Weighted clusters for the transverse-field Ising antiferromagnet on the J₁–J₂–J₃ square lattice, J = (1, 0.3, 0.8), h = 4

Spins 1/2 with Pauli matrices X, Y, Z sit on the infinite J₁–J₂–J₃ square lattice. Its 2D cell has one site (A), and A(1,0) is A shifted by (1,0) cells. Each cell's six bonds form three symmetry classes:
class 1, J₁ = 1: A–A(1,0), A–A(0,1) (first neighbours, making a connected net)
class 2, J₂ = 0.3: A–A(1,1), A–A(1,−1) (second neighbours, making separate nets)
class 3, J₃ = 0.8: A–A(2,0), A–A(0,2) (third neighbours, making separate nets)
H = Σ J ZᵢZⱼ − h Σ Xᵢ counts each bond once, with h = 4. Bound the ground-state energy per site, e.

Bounds are rounded outwards (lower ones down, upper ones up). Gaps and percentages come from the printed numbers.

Let z₁, z₂, z₃ be the means of ⟨ZZ⟩ over each class and x that of ⟨X⟩ over the sites. Then e = 2z₁ + 0.6 z₂ + 1.6 z₃ − 4x. A site's X term anticommutes with its half of its bonds, of norm 4.2. Their squares add, so e ≥ −√(4² + 4.2²) ≥ −5.8000.

Any state bounds e from above. These repeat a unit along the given cell vectors, perhaps with commuting or disjoint gates on top, so that interval arithmetic can evaluate them on the infinite lattice.
optimized unit | repeated by | e ≤
one unentangled spin | (1,0) (0,1) | −4 + 10⁻⁶
one spin with 6 commuting gates exp(−iθSᶻSᶻ), one a bond, in local axes | (1,0) (0,1) | −4.1629
one 16-site cluster | (4,0) (0,4) | −4.1170
one 16-site cluster joined by four 4-site gates | (4,0) (0,4) | −4.1520

For Anderson's cluster bound, spread one cell's total couplings, 2 for z₁, 0.6 for z₂, 1.6 for z₃ and −4 for x, over the matching terms in a cluster, to make an operator W. Averaged over its symmetry copies, ⟨W⟩ = e in the ground state, so e ≥ λ for its lowest eigenvalue λ. The weights can be tuned, and other terms added with weights that cancel over equivalent places, since neither changes that average. These are five of 38 clusters tried with tuned weights, each the best trade-off of bound and simplicity in its size range, except III, picked as a weaker contrast:
I, a triangle with three of its 18 neighbours: A, A(1,0), A(0,−1), A(1,−1), A(1,1), A(−1,−1)
II, a tetrahedron with four of its 20 neighbours: A, A(1,0), A(−1,0), A(0,−1), A(1,−1), A(−1,−1), A(1,1), A(−1,1)
III, a tetrahedron with four of its 21 neighbours: A, A(2,0), A(1,1), A(1,−1), A(0,1), A(0,−1), A(2,1), A(2,−1)
IV, a tetrahedron with seven of its 20 neighbours: A, A(1,0), A(−1,0), A(0,−1), A(0,1), A(1,−1), A(−1,−1), A(1,1), A(−1,1), A(2,−1), A(−2,−1)
V, A with its twelve neighbours: A, A(1,0), A(−1,0), A(0,1), A(0,−1), A(1,1), A(1,−1), A(−1,1), A(−1,−1), A(2,0), A(−2,0), A(0,2), A(0,−2)

The table has certified lower bounds on e, with the number of free weights in brackets. The gap is from a row's best bound to the best trial state's energy, relative to that energy's magnitude, 4.1629.
cluster | sites | bonds by class | equal weights | tuned weights | added pair terms | added three-site terms | gap | seconds
I | 6 | 6+4+2 | −4.6076 | −4.3804 (7) | −4.3571 (15) | −4.3547 (45) | 4.6% | 0.2
II | 8 | 9+6+5 | −4.4166 | −4.3467 (13) | −4.3251 (37) | −4.3232 (186) | 3.9% | 5
III | 8 | 8+4+6 | −4.4068 | −4.3870 (2) | −4.3866 (4) | −4.3853 (11) | 5.3% | 0.4
IV | 11 | 14+10+8 | −4.3563 | −4.2814 (22) | −4.2567 (72) | not run | 2.3% | 13
V | 13 | 16+16+10 | −4.3432 | −4.2456 (9) | −4.2285 (27) | not run | 1.6% | 13
On V, tuned weights close 54% of the gap from −4.3432 and added pair terms 9.5%. The 6 sites of I beat the 8 of III by 0.0306.

Number the sites of V from 1 to 13. Each row's terms share its weight evenly.
for | terms | equal weight | mean in a ground state of that W | tuned weight
z₁ | 1–2, 1–3, 1–4, 1–5 | 0.5 | −0.084 | 1.42
z₁ | 2–6, 2–7, 3–8, 3–9, 4–6, 4–8, 5–7, 5–9 | 1 | −0.132 | 0.21
z₁ | 2–10, 3–11, 4–12, 5–13 | 0.5 | −0.137 | 0.37
z₂ | 1–6, 1–7, 1–8, 1–9 | 0.15 | 0.010 | 0.3
z₂ | 2–4, 2–5, 3–4, 3–5 | 0.15 | −0.007 | 0.17
z₂ | 6–10, 6–12, 7–10, 7–13, 8–11, 8–12, 9–11, 9–13 | 0.3 | −0.007 | 0.13
z₃ | 1–10, 1–11, 1–12, 1–13 | 0.64 | −0.240 | 1.41
z₃ | 2–3, 4–5 | 0.32 | −0.262 | 0.17
z₃ | 6–7, 6–8, 7–9, 8–9 | 0.64 | −0.242 | 0.02
x | 1 | −4/13 | 0.867 | −2.76
x | 2, 3, 4, 5 | −16/13 | 0.924 | −0.59
x | 6, 7, 8, 9 | −16/13 | 0.916 | −0.02
x | 10, 11, 12, 13 | −16/13 | 0.955 | −0.63
Equal weights let x be 0.867 on site 1 but 0.955 on the equivalent site 10. Tuning gives these two terms the weights −2.8 and −0.16, and both means become 0.934 in a mixture of the tuned W's lowest states. With these rounded weights, interval Cholesky factorization proves W ≥ −4.2457, so e ≥ −4.2457. The table's −4.2456 comes from a separate certificate, with the weights tuned to seven decimals.

That optimum still tells apart operators that the lattice makes equivalent. Added terms equalize the set below, the best of up to four tried, using two of the 18 further free weights.
added terms | mean beforehand | weight
Y₁Y₂, Y₁Y₄, Y₁Y₃, Y₁Y₅ | 0.101 | −0.434
Y₂Y₆, Y₃Y₈, Y₄Y₆, Y₅Y₇, Y₂Y₇, Y₄Y₈, Y₃Y₉, Y₅Y₉ | 0.100 | −0.002
Y₂Y₁₀, Y₄Y₁₂, Y₃Y₁₁, Y₅Y₁₃ | 0.146 | 0.436
The 13 earlier weights are now 1.076, 0.188, 0.736, 0.367, 0.023, 0.21, 1.567, 0.019, 0.014, −3.007, −0.477, −0.002, −0.514. With this rounding, W ≥ −4.2311, so e ≥ −4.2311, a gain of 0.0146. The table's −4.2285 comes from a separate certificate, with all 27 free weights tuned to seven decimals.

The best lower bound is the table's entry for V with added pair terms, whose certificate isn't printed. So −4.2285 ≤ e ≤ −4.1629, which is 0.1629 to 0.2285 below the unentangled state's −4. Diagonalizing 16 sites with periods (3,2) (2,−4) gives an uncertified −4.1570, which the upper bound rules out for the infinite lattice.
uncertified mean | optimum of cluster V | best trial state | difference × coefficient in e
z₁ | −0.1074 | −0.0818 | 0.0512
z₂ | −0.0017 | 0.0000 | 0.0010
z₃ | −0.1593 | −0.0769 | 0.1318
x | 0.9395 | 0.9691 | −0.1184
The last column adds up to 0.0656, which is cluster V's gap.

Retuning cluster IV, without added terms, at other values of h gives these bounds, beside its uncertified means:
h | e ≥ | z₁ | z₂ | z₃ | x
1 | −1.8495 | −0.11 | −0.01 | −0.68 | 0.53
2 | −2.5240 | −0.15 | −0.02 | −0.40 | 0.78
3 | −3.3680 | −0.14 | −0.02 | −0.26 | 0.89
5 | −5.2271 | −0.10 | −0.02 | −0.15 | 0.96
6 | −6.1903 | −0.09 | −0.02 | −0.12 | 0.97
8 | −8.1437 | −0.07 | −0.02 | −0.09 | 0.98
Used as a trial state at another h, the original ground state has energy e + (−x)(h − 4), which can't be below that row's bound. Since e ≤ −4.1629, h = 8 gives x ≤ (−8.1437 + 4.1629)/(−4) ≤ 0.996 and h = 2 gives x ≥ (−2.5240 + 4.1629)/2 ≥ 0.819.